A particle in a polyomino of 17 squares

· A B C D
E F G H I
J K L M N
O P Q · ·

A to Q are unit squares. Bound the lowest eigenvalue λ of the continuum −∇² in the lettered region, with ψ = 0 on its walls. Which shared edges matter most to the lower bound?

Bounds are rounded outwards (lower ones down, upper ones up). Gaps, losses and percentages come from the printed bounds.

Enlarging the region lowers λ, so the enclosing 5×4 box gives λ ≥ π²(1/25 + 1/16) ≥ 1.011. Rounding it into a disc of the same area 17 also lowers it (Faber–Krahn), so λ ≥ 2.4048²π/17 ≥ 1.068. Along a wall-to-wall chord of length ℓ, the kinetic energy is at least π²/ℓ² per unit probability. Summed over the axis-parallel chords through a point, 1/ℓ² is 1/25 + 1/16 = 41/400 in F, G, K and L; 1/16 + 1/16 = 1/8 in A and B; 1/25 + 1/9 = 34/225 in E, H, I, J, M and N; 1/16 + 1/9 = 25/144 in C, D, P and Q; 1/9 + 1/9 = 2/9 in O. So λ ≥ 41π²/400 ≥ 1.011.

The inscribed 4×3 rectangle ABCDFGHIKLMN gives λ ≤ 25π²/144 ≤ 1.714. A better trial state mixes the normalized ground states of two rectangles, each extended by zero: u₁ on ABCDFGHIKLMN (4×3, level 1.714) and u₂ on EFGJKLOPQ (3×3, level 2.194). Where they overlap, (∫uᵢuⱼ, ∫∇uᵢ·∇uⱼ) is (0.268, −0.0453) for u₁u₂. These are rounded to the safe side, and ψ = 5u₁ + 3u₂ has ∫ψ² ≥ 42.04 and ∫|∇ψ|² ≤ 61.237, so λ ≤ 1.457.

Hersch's method gives each shared edge its own number p, and adds p∫ψ² over that edge to the energy on one side and −p∫ψ² on the other, which changes nothing in total. Each square then separates into intervals with these Robin coefficients at their ends (∞ at walls), and λ is at least the lowest square's level. The table gives each interval's two coefficients and its ground state, with rounded constants and coordinates measured within the square, and adds up the exact levels, each rounded down.

square | x ends: ground state | y ends: ground state | level ≥
A | (∞, −0.33): sin(1.33x) | (−1.15, ∞): sinh(0.681(1−y)) | 1.761 − 0.464 = 1.297
B | (0.33, 0.22): cos(0.723x − 0.43) | (−0.73, ∞): sin(0.876(1−y)) | 0.523 + 0.767 = 1.290
C | (−0.22, 0.89): cos(0.621x + 0.34) | (−0.68, ∞): sin(0.949(1−y)) | 0.385 + 0.900 = 1.285
D | (−0.89, ∞): sin(0.568(1−x)) | (−0.66, ∞): sin(0.976(1−y)) | 0.322 + 0.953 = 1.275
E | (∞, −1.28): sinh(0.943x) | (−0.14, ∞): sin(1.48(1−y)) | −0.889 + 2.179 = 1.290
F | (1.28, −0.24): sin(0.734x + 0.52) | (−0.06, 1.15): cos(0.859y + 0.070) | 0.538 + 0.738 = 1.276
G | (0.24, 0.28): cos(0.706x − 0.33) | (0.17, 0.73): cos(0.882y − 0.19) | 0.497 + 0.777 = 1.274
H | (−0.28, 0.95): sin(0.573(1−x) + 0.54) | (0.37, 0.68): cos(0.973y − 0.36) | 0.328 + 0.947 = 1.275
I | (−0.95, ∞): sin(0.385(1−x)) | (0.59, 0.66): cos(1.06y − 0.51) | 0.148 + 1.129 = 1.277
J | (∞, −0.82): sin(0.722x) | (0.76, 0.14): cos(0.874y − 0.72) | 0.520 + 0.764 = 1.284
K | (0.82, −0.04): cos(0.767x − 0.82) | (0.79, 0.06): cos(0.832y − 0.76) | 0.587 + 0.691 = 1.278
L | (0.04, 0.7): cos(0.782x − 0.051) | (1.33, −0.17): sin(0.815y + 0.55) | 0.610 + 0.664 = 1.274
M | (−0.7, 0.95): sinh(0.620(1−x) + 0.78) | (∞, −0.37): sin(1.29y) | −0.384 + 1.668 = 1.284
N | (−0.95, ∞): sin(0.385(1−x)) | (∞, −0.59): sin(1.06y) | 0.148 + 1.133 = 1.281
O | (∞, −0.79): sin(0.777x) | (∞, −0.76): sin(0.828y) | 0.604 + 0.686 = 1.290
P | (0.79, 0.05): cos(0.825x − 0.76) | (∞, −0.79): sin(0.777y) | 0.679 + 0.604 = 1.283
Q | (−0.05, ∞): sin(1.54(1−x)) | (∞, −1.33): sinh(1.03y) | 2.366 − 1.058 = 1.308

Hence λ ≥ 1.274, set by G and L. Subdividing tightens this. Each row below uses the optimal p on its grid for the lower bound, and Rayleigh–Ritz with piecewise biquadratic functions for the upper one. Graded parts grow as 1:3:5:… from both ends.

parts per side | numbers p | functions | lower | upper | gap/upper | time
1 | 25 | 51 | 1.279 | 1.351 | 5.3% | 6 ms
2 equal | 118 | 237 | 1.308 | 1.344 | 2.7% | 20 ms
4 equal | 508 | 1017 | 1.325 | 1.342 | 1.3% | 40 ms
8 equal | 2104 | 4209 | 1.3332 | 1.3401 | 0.51% | 0.1 s
8 graded | 2104 | 4209 | 1.3356 | 1.3396 | 0.30% | 0.1 s
16 graded | 8560 | 17121 | 1.3383 | 1.3395 | 0.090% | 0.8 s

The certificate's 1.274 closes 76% of the gap between Faber–Krahn's 1.068 and the upper bound 1.3395.

The undivided squares give 1.279 with optimal p. Here one edge at a time is held at p = 0, a plain Neumann cut, and the others are re-optimized.

edge | size of its best p | λ ≥ | loss
L–Q | 1.34 | 1.152 | 0.127
E–F | 1.28 | 1.181 | 0.098
A–F | 1.15 | 1.185 | 0.094
B–G | 0.74 | 1.187 | 0.092
J–K | 0.83 | 1.208 | 0.071
K–P | 0.79 | 1.210 | 0.069
H–I | 0.95 | 1.210 | 0.069
L–M | 0.70 | 1.216 | 0.063
C–H | 0.68 | 1.224 | 0.055
G–H | 0.28 | 1.256 | 0.023
H–M | 0.37 | 1.257 | 0.022
M–N | 0.95 | 1.261 | 0.018
F–G | 0.24 | 1.262 | 0.017
C–D | 0.89 | 1.264 | 0.015

No other edge costs more than the last row.